Anticommutation bounds for the Kitaev model in a field on a 10-site fragment of the triangular lattice

With Pauli matrices X, Y, Z on 10 sites, H is the sum of
−XᵢXⱼ on i–j = 1–2, 3–4, 5–6, 7–8
−YᵢYⱼ on i–j = 4–6, 5–7, 8–10
−2ZᵢZⱼ on i–j = 1–3, 4–5, 6–7, 9–10
−Zᵢ on every site
Bound its lowest eigenvalue E₀.

Bounds, including those on the stars' eigenvalues, are rounded outwards (lower ones down, upper ones up). Percentages come from the printed bounds.

The 21 terms alone give E₀ ≥ −17×1 − 4×2 = −25. If strings P anticommute in pairs, (Σ cP)² = Σ c². Split H into such groups, and add up their minima:
  −X₁X₂ − 2Z₁Z₃ ≥ −√5
  −X₃X₄ − Y₄Y₆ − 2Z₄Z₅ ≥ −√6
  −X₅X₆ − Z₆ ≥ −√2
  −X₇X₈ − Y₅Y₇ − 2Z₆Z₇ ≥ −√6
  −Y₈Y₁₀ − 2Z₉Z₁₀ ≥ −√5
  the 9 terms left, one by one, ≥ −9
So E₀ ≥ −2×√5 − 2×√6 − √2 − 9×1 ≥ −19.786.

Halving some terms between two groups does better:
  −0.5X₁X₂ − 2Z₁Z₃ ≥ −√4.25
  −0.5X₁X₂ − Z₁ ≥ −√1.25
  −0.5X₃X₄ − 0.5Y₄Y₆ − 2Z₄Z₅ ≥ −√4.5
  −0.5X₃X₄ − Z₄ ≥ −√1.25
  −0.5X₅X₆ − 0.5Y₄Y₆ − Z₆ ≥ −√1.5
  −0.5X₅X₆ − 0.5Y₅Y₇ − Z₅ ≥ −√1.5
  −0.5X₇X₈ − 0.5Y₅Y₇ − 2Z₆Z₇ ≥ −√4.5
  −0.5X₇X₈ − 0.5Y₈Y₁₀ − Z₈ ≥ −√1.5
  −0.5Y₈Y₁₀ − 2Z₉Z₁₀ ≥ −√4.25
  the 5 terms left, one by one, ≥ −5
So E₀ ≥ −2×√4.25 − 2×√1.25 − 2×√4.5 − 3×√1.5 − 5×1 ≥ −19.277.

Or split H into stars, each with the field on a site and half of each of its bonds. Their lowest eigenvalues are at least −2.062 for {1,3,10}, −1.119 for {2}, −2.122 for {4,5,6,7}, −1.225 for {8} and −2 for {9}, so E₀ ≥ −19.018.

From above, take a stabilizer state with Z₁ = Z₂ = Z₃ = Z₄ = Z₅ = Z₆ = Z₇ = Z₈ = Z₉ = Z₁₀ = +1. Then Z₁Z₃ = Z₁·Z₃ = +1, Z₄Z₅ = Z₄·Z₅ = +1, Z₆Z₇ = Z₆·Z₇ = +1 and Z₉Z₁₀ = Z₉·Z₁₀ = +1. The other 7 terms average 0, as each anticommutes with one of these (X₁X₂ with Z₁, X₃X₄ with Z₃, X₅X₆ with Z₅, X₇X₈ with Z₇, Y₄Y₆ with Z₄, Y₅Y₇ with Z₅, Y₈Y₁₀ with Z₈). So E₀ ≤ −4×2 − 10×1 = −18.

Diagonalization certifies −18.69872 ≤ E₀ ≤ −18.69871. Relative to that upper bound, the groups are 3.1% off, the stars 1.7% and the stabilizer state 3.7%. A moment bound minimizes ⟨H⟩ requiring only ⟨O†O⟩ ≥ 0, for O in the span of 1 and:
  the 30 single Paulis (99 moments after symmetry): E₀ ≥ −19.602, 4.8% off
  the 21 terms, knowing only which anticommute (Lovász): E₀ ≥ −18.920, 1.2% off
  the terms, with their true products (189 moments): E₀ ≥ −18.770, 0.38% off
  + all strings on a site or bond (933 moments, 0.7 s): E₀ ≥ −18.69911, 0.0021% off
  + products of touching terms (1091 moments, 1 s): E₀ ≥ −18.69873, <0.001% off
  + products of any two terms (4103 moments, 32 s): E₀ ≥ −18.69872, <0.001% off

Uncertified means of each type of term:
term | Lovász | last relaxation | a ground state
XX | 0.270 | 0.203 | 0.203
YY | 0.236 | 0.189 | 0.189
ZZ | 0.951 | 0.951 | 0.951
Z | 0.953 | 0.971 | 0.971